Two proposed lower bounds for masses 2, 1 and 1 and charges −1, −1/2 and 3

In the 3D continuum (ħ = 1), three particles with masses 2, 1 and 1 and charges −1, −1/2 and 3 have
H = p₁²/4 + p₂²/2 + p₃²/2 + 1/(2r₁₂) − 3/r₁₃ − 3/(2r₂₃).
E is the bottom of the spectrum at zero total momentum, with no exchange symmetry imposed.
Test these claims.
(a) With reduced masses the bare state is exp(−2r₁₃ − 3r₂₃/4), where ⟨r₁₂⟩ ≤ 2.169. Bazley's projection gives E ≥ −57/16 + min((1/2)/2.169, 27/64).
(b) p₃² = (p₁ + p₂)² ≤ 2p₁² + 2p₂² decouples the particles, with masses 0.4 and 1/3. Dropping the repulsion, E ≥ −0.4·3²/2 − (1/3)·(3/2)²/2.

Final and intermediate bounds are rounded outwards (lower ones down, upper ones up), with their coefficients rounded in the safe direction and the masses around a fixed centre up. The gap comes from the printed bounds.

1. A trial state. Any state's mean energy bounds E from above. Put r₁₂ = x + y, r₁₃ = x + z, r₂₃ = y + z, with volume r₁₂r₁₃r₂₃ dx dy dz. For the weight exp(−αx − βy − γz), let Π = αβγ. In units of 1/Π³, the overlap (the integral of 1) is 2(α + β + γ)(αβ + αγ + βγ) − 4Π, and the integral of 1/r₁₂ is 2α²β² + (α + β + γ)Π. By parts, ψ = e^(−F) has ⟨p²⟩ = ⟨∇²F⟩/2. Take ψ = exp(−r₁₂ − 7r₁₃ − 3r₂₃/2).
ψ² has (α, β, γ) = (16, 5, 17), Π = 1360 and overlap 2·38·437 − 4·1360 = 27772. 1/r₁₂ gives 2·80² + 51680 = 64480, 1/r₁₃ gives 2·272² + 51680 = 199648 and 1/r₂₃ gives 2·85² + 51680 = 66130.
Then p₁² gives 64480 + 7·199648 = 1462016, p₂² gives 64480 + (3/2)·66130 = 163675 and p₃² gives 7·199648 + (3/2)·66130 = 1496731. The kinetic energy is (1/4)·1462016 + (1/2)·163675 + (1/2)·1496731 = 1195707 and the net attraction is −(1/2)·64480 + 3·199648 + (3/2)·66130 = 665899.
Multiplying the exponents by λ gives ⟨H⟩ ≤ 43.0545λ² − 23.9773λ. At λ ≈ 0.2785, E ≤ −23.9773²/(4·43.0545) ≤ −3.3382.

2. A bound that holds. Since p₃² = (p₁ + p₂)² = 0.31p₁² − 31p₂²/69 + (100/69)(0.69p₁ + p₂)², the kinetic energy is at least that of masses 1.24 and 1.82 around a fixed centre. Without 1/(2r₁₂) the ground state is exp(−3.72r₁₃ − 2.73r₂₃), at −5.58 − 2.0475 = −7.6275, and the next level is 1.535625 higher. The bare ground state has ⟨r₁₂⟩ = 3/7.44 + 3/5.46 − (3·3.72² + 7·3.72·2.73 + 3·2.73²)/(2·6.45³) ≤ 0.7012, so by Cauchy–Schwarz 1/(2r₁₂) is at least (1/2)/0.7012 times its projector. That lifts this one state and leaves the next level where it is.
E ≥ −7.6275 + min((1/2)/0.7012, 1.535625) ≥ −6.9145.

3. The claims.
(a) comes to −3.3320 (rounded down), and is false: the trial state lies at least 0.0062 below it. That state isn't an eigenfunction without repulsion. The term p₁·p₂ takes both signs, and a correlated state can make it negative.
(b) comes to −2.175, and is false: the trial state lies at least 1.1632 below it. That raises the kinetic energy, where a lower bound has to lower it.

Result: −6.9145 ≤ E ≤ −3.3382. The gap is 107% of the trial state's total binding, 3.3382.